10 + 8 unequal charges on the sphere S² with the inverse-cube repulsion 1/r³

18 classical particles lie on the unit sphere in ℝ³: 10 of kind A with charge q = 1 and 8 of kind B with charge q = 10. A pair at chord distance r has the energy qq′ times 1/r³. Enclose the lowest total energy E₀.

Bounds are rounded outwards (lower ones down, upper ones up). Unless stated otherwise, gaps come from the printed bounds.

With t = x·y = 1 − r²/2, two unit charges have f(t) = 1/(2 − 2t)^(3/2). The zonal polynomials of S² are P₁ = t, P₂ = (3t² − 1)/2, P₃ = (5t³ − 3t)/2, P₄ = (35t⁴ − 30t² + 3)/8, … By the addition theorem, Σ_ij z_i z_j P_k(t_ij) ≥ 0 for any weights z.

First take z = q. Then any h = Σ c_k P_k ≤ f with c₁, c₂, … ≥ 0 gives E₀ ≥ [8100c₀ − 810h(1)]/2, as Σq = 90 and Σq² = 810. That is the Delsarte–Yudin problem for M = 10 equal particles. If their low multipoles vanished, a particle's partners would have Σ t^j = M⟨t^j⟩ − 1, with the uniform average ⟨t^j⟩, that is −1, 2.3333, −1, 1, −1, … The best h of degree m touches f at the nodes t of their Gauss or Radau rule, with weights w, and proves 405 Σ w f. The table uses the unrounded t and w.
m | t (w) | f(t) | lower bound
1 | −1/9 (9) | 0.3019 | 1100
2 | −1 (2.14), 1/6 (6.86) | 0.1250, 0.4648 | 1399
3 | −2/3 (4), 1/3 (5) | 0.1643, 0.6495 | 1581
4 | −1 (0.56), −0.558 (3.79), 0.358 (4.66) | 0.1250, 0.1818, 0.6877 | 1604

A single h touches f at the same t for all pairs, whatever their charges. Instead give pairs of the kinds a and b their own h_ab = c_ab + Σ G_k[a, b] P_k ≤ f. If the matrices G_k are positive semidefinite, each multipole term T_k = ½ Σ_ij q_i q_j G_k[a_i, a_j] P_k(t_ij) is nonnegative, and E is a constant plus Σ_pairs qq′(f − h_ab) + Σ T_k. A certificate of degree 4, checked in interval arithmetic, is
h_AA = 0.81369 + 2.4396 P₁ + 2.7513 P₂ + 2.6831 P₃ + 1.6827 P₄
h_AB = 0.85196 + 1.5719 P₁ + 1.395 P₂ + 0.8875 P₃ + 0.3374 P₄
h_BB = 0.67069 + 1.0129 P₁ + 0.7074 P₂ + 0.3079 P₃ + 0.0677 P₄
The G_k pass an exact positivity test, with determinants 0.00020, 0.00024, 0.038, 8.0×10⁻⁵. The constant is qq′c_ab for each pair, less ½q² Σ_k G_k[a, a] for each particle:
E₀ ≥ 45 × 0.81369 + 800 × 0.85196 + 2800 × 0.67069 − 5 × 9.5567 − 400 × 2.0959 = 1709.97255.

Semidefinite programs give the best certificates. The middle columns are the dual optimum's nearest shell with at least 0.05 partners, as t (partners), and are uncertified.
degree | A around A | A around B | B around B | lower bound | seconds
1 | 0.073 (9) | −0.027 (10) | −0.138 (7) | 1105 | 0.06
2 | 0.425 (5.61) | 0.29 (7.75) | 0.123 (5.34) | 1416 | 0.09
4 | 0.767 (4.47) | 0.576 (4) | 0.284 (3.98) | 1710.1 | 0.2
5 | 0.821 (2.03) | 0.611 (4.15) | 0.272 (3.94) | 1739.2 | 0.2
7 | 0.835 (0.86) | 0.633 (4.23) | 0.281 (3.6) | 1756.3 | 0.3
12 | 0.826 (0.64) | 0.646 (4.08) | 0.305 (3.07) | 1767.08 | 0.6
20 | 0.826 (0.63) | 0.647 (4.07) | 0.303 (3.11) | 1767.15 | 1.2

The best of 800 numerical descents (point group C2v) has its nearest pairs in these ranges (up to four in a row).
pairs | t (partners) | energy of all such pairs
A around A | 0.85 (0.8), 0.7 (0.2), 0.43 (0.8), 0.34 (0.4) | 41.115
A around B | 0.68 to 0.62 (3.75), 0.19 to 0.18 (1), −0.07 (0.25), −0.22 (0.5) | 641.806
B around B | 0.34 to 0.24 (3.25), 0.09 (0.25), −0.13 (1), −0.61 (1) | 1091.908
So 1767.15 ≤ E₀ ≤ 1774.83. Relative to the upper bound, the gap is 9.6% with a single h of degree 4, and with matrices 38% at degree 1, 20% at 2, 3.6% at 4, 2.0% at 5, 1.0% at 7, 0.44% at 12 and 0.43% at 20.

From unrounded values, the last gap comes from f − h on AB pairs (18%), f − h on BB pairs (13%), T₇ (12%), T₂ (11%) and other terms, each no larger (46% in all). In the degree-20 certificate, the top eigenvectors of G₁, G₂, …, times the charges, weight a B 5.22, 4.02, 2.81, 1.63, 0.51, −0.49, −1.26, −1.66 times as much as an A, against the charge ratio 10.